Smearing bounds for a quantum plasma of two species

Point charges Z fill space on a rigid background of charge density −3/(4πr_s³), with Coulomb forces, in Hartree units. We bound the ground-state energy per particle, ε, at r_s = 0.2, 1.5, 8 and 15.

Species | Fixed share | Z | Mass | Statistics
A | 0.8 | 1 | 1 | Fermi, one flavour
B | 0.2 | 3 | 2 | Bose

Bounds are rounded outwards (lower ones down, upper ones up) unless marked "about", and each species' trial energy is rounded up. Gaps come from the printed numbers.

Following Lieb and Narnhofer, smear each charge over a radius R, with a share Q(y) of it within yR. By Newton's theorem that lowers the repulsion, and with the self-energies Z²α/R added the electrostatic energy is positive. Here α = (1 + ∫₀¹Q²/y² dy)/2. The background costs ZβR²/(2r_s³) more, with β = ∫₀¹y² dQ. The best R = r_s∛(Zα/β) bounds the potential energy by −cZ^(5/3)/r_s, where c = (3/2)∛(α²β).

(a) The density ∝ (1 + 4y)(1 − y²)/y has Q = (30/47)y² + (80/47)y³ − (15/47)y⁴ − (48/47)y⁵, so Q²/y² = (900/2209)y² + (4800/2209)y³ + (5500/2209)y⁴ − (5280/2209)y⁵ − (7455/2209)y⁶ + (1440/2209)y⁷ + (2304/2209)y⁸. Then 2α = 1 + 300/2209 + 1200/2209 + 1100/2209 − 880/2209 − 1065/2209 + 180/2209 + 256/2209 = 3300/2209, and β = 15/47 + 48/47 − 10/47 − 240/329 = 131/329. So ∛(α/β) = 1.233 and c ≤ 0.9085.

(b) The density ∝ (1 + 2y)(1 − y²) has Q = (10/9)y³ + (5/3)y⁴ − (2/3)y⁵ − (10/9)y⁶, so Q²/y² = (100/81)y⁴ + (100/27)y⁵ + (35/27)y⁶ − (380/81)y⁷ − (88/27)y⁸ + (40/27)y⁹ + (100/81)y¹⁰. Then 2α = 1 + 20/81 + 50/81 + 5/27 − 95/162 − 88/243 + 4/27 + 100/891 = 7277/5346, and β = 2/3 + 10/9 − 10/21 − 5/6 = 59/126. So ∛(α/β) = 1.133 and c ≤ 0.9013.

(c) The density ∝ (1 + 4y)(1 − y³) has Q = (14/25)y³ + (42/25)y⁴ − (7/25)y⁶ − (24/25)y⁷, so Q²/y² = (196/625)y⁴ + (1176/625)y⁵ + (1764/625)y⁶ − (196/625)y⁷ − (252/125)y⁸ − (2016/625)y⁹ + (49/625)y¹⁰ + (336/625)y¹¹ + (576/625)y¹². Then 2α = 1 + 196/3125 + 196/625 + 252/625 − 49/1250 − 28/125 − 1008/3125 + 49/6875 + 28/625 + 576/8125 = 1176693/893750, and β = 42/125 + 28/25 − 21/100 − 56/75 = 749/1500. So ∛(α/β) = 1.097 and c ≤ 0.9006.

The uniform ball has α = β = 3/5 and c = 9/10, the best of these. Here ⟨Z^(5/3)⟩ = 0.8 + 0.2 × 6.240251 = 2.048050, which one radius for all would raise to ∛(⟨Z²⟩²⟨Z⟩) = ∛(2.6² × 1.4) = 2.115233. Ideal Fermi seas bound the kinetic energy by (0.8 × 1.207825)/r_s² = 0.9662600/r_s². From above, fermions take the best of a Fermi sea and a polarized determinant of Gaussians on a bcc lattice while bosons take a Bogoliubov state or a bcc crystal of Gaussians. The species are either mixed but independent, or apart in neutral domains, and the table has each one's energy per particle.

r_s | 0.2 | 1.5 | 8 | 15
ε ≥, uniform balls of one radius | 14.637 | −0.840 | −0.2229 | −0.1227
ε ≥, (a) | 14.853 | −0.811 | −0.2175 | −0.1198
ε ≥, (b) | 14.926 | −0.802 | −0.2157 | −0.1188
ε ≥, (c) | 14.934 | −0.801 | −0.2155 | −0.1187
ε ≥, uniform balls with R ∝ ∛Z | 14.940 | −0.800 | −0.2154 | −0.1186
A mixed | 27.801 (sea) | 0.218 (sea) | −0.0432 (crystal) | −0.0301 (crystal)
B mixed | −7.976 (Bogoliubov) | −2.152 (crystal) | −0.4736 (crystal) | −0.2603 (crystal)
ε ≤, mixed | 20.646 | −0.256 | −0.1292 | −0.0761
A apart | 40.964 (sea) | 0.395 (sea) | −0.0457 (crystal) | −0.0340 (crystal)
B apart | −10.450 (Bogoliubov) | −2.726 (crystal) | −0.6175 (crystal) | −0.3410 (crystal)
ε ≤, apart | 30.682 | −0.229 | −0.1600 | −0.0954
best gap/(0.9⟨Z^(5/3)⟩/r_s) | 62% | 44% | 24% | 19%

With each species in its own neutral domain, the kinetic bound becomes about 1.403200/r_s², so ε ≥ 25.863 at r_s = 0.2. That exceeds the upper bound, so there they don't separate in that way.